Temple and Schur bounds for Mn₄ as a three-armed star

Site 1 is Mn³⁺ (s = 2); sites 2, 3, 4 are Mn⁴⁺ (s = 3/2). H = Σ J Sᵢ·Sⱼ over 3 bonds (model values, cm⁻¹):
J = 80 on 1–3
J = 50 on 1–4
J = 40 on 1–2
Bound E(S), the lowest energy of total spin S, and find the ground state's spin.

Bounds are rounded outwards (lower ones down, upper ones up), and the squared elements w and the terms of Schur's sum are rounded up. Errors and differences come from the printed numbers.

With S(…) summing spins, H is H₀ = 50 S₁·S(2,3,4) plus V = −10 S₁·S₂ + 30 S₁·S₃. If S(2,4) and S(2,3,4) have spins a and b, H₀ has Kambe's levels ε = −25 b(b+1) + 25 S(S+1) − 150. Piece by piece,
  −10 S₁·S₂ ≥ −10×2×(3/2) = −30
  30 S₁·S₃ ≥ −30×(3/2)×(2 + 1) = −135
So V ≥ −30 − 135 = −165.

By Weyl, a sector's nth level is at least its nth ε − 165; ρ is this bound for n = 2. Its first Kambe state has ⟨H⟩ = η ≥ E, where each bond of V adds J × projection factors × the dot product of the groups it joins. V's squared elements w to other states follow from 6j symbols, and only nonzero ones are listed. Temple gives E ≥ η − Σw/(ρ − η) if η < ρ. The Schur complement gives E ≥ L if L < ρ and Σ w/(ε − 165 − L) ≤ η − L.

S = 5/2, 12 multiplets: (a, b) = (3, 9/2) at ε = −550, (2, 7/2) at −325, (3, 7/2) at −325, (1, 5/2) at −150, …
  η = −550 − 10×(1/3)×(−11) + 30×(1/3)×(−11) = −1870/3, between −623.334 and −623.333, and ρ = −490.
  To (2, 7/2) at −325: w = 10²×25/24 < 104.2
  To (3, 7/2) at −325: w = (−10 − 2×30)²×25/72 < 1702
  Temple: E ≥ −623.334 − 1806.2/133.333 ≥ −636.89.
  Schur: L = −635.73 works, as 104.2/145.73 + 1702/145.73 ≤ 0.716 + 11.68 = 12.396 ≤ 12.396.

S = 3/2, 11 multiplets: (a, b) = (2, 7/2) at ε = −450, (3, 7/2) at −450, (1, 5/2) at −275, (2, 5/2) at −275, …
  η = −450 − 10×(2/7)×(−9) + 30×(3/7)×(−9) = −540. The lowest ε is degenerate, so Weyl's E ≥ −615 stands.

S = 7/2, 10 multiplets: (a, b) = (3, 9/2) at ε = −375, (2, 7/2) at −150, (3, 7/2) at −150, (1, 5/2) at 25, …
  η = −375 − 10×(1/3)×(−15/2) + 30×(1/3)×(−15/2) = −425, and ρ = −315.
  To (2, 7/2) at −150: w = 10²×33/16 = 206.25
  To (3, 7/2) at −150: w = (−10 − 2×30)²×11/16 < 3369
  Temple: E ≥ −425 − 3575.25/110 ≥ −457.51.
  Schur: L = −451.25 works, as 206.25/136.25 + 3369/136.25 ≤ 1.514 + 24.727 = 26.241 ≤ 26.25.

Diagonalization certifies −630.1189 ≤ E(5/2) ≤ −630.1188. Errors from that upper end, relative to η − E ≈ −623.333 + 630.1188 = 6.7858, with Schur and Ritz keeping the lowest Kambe states exactly:
  Weyl: ≥ −715 (1251%)
  Temple: ≥ −636.89 (99.8%)
  1 state: ≥ −635.73 (83%), ≤ −623.333 (100%)
  3 states: ≥ −630.27 (2.2%), ≤ −629.84 (4.1%)
  6 states: ≥ −630.1219 (0.046%), ≤ −630.1112 (0.11%)
Second-order perturbation theory, −623.333 − 104.2/225 − 1702/225 ≈ −631.36, is too low by 18% of η − E.

For other spins Weyl gives E(1/2) ≥ −515 from (1, 5/2), E(9/2) ≥ −315 from (3, 9/2), E(11/2) ≥ −40 from (3, 9/2), and no less for the rest. So S = 5/2 is lowest, by between −615 + 630.1188 = 15.1188 and −540 + 630.1189 = 90.1189 cm⁻¹.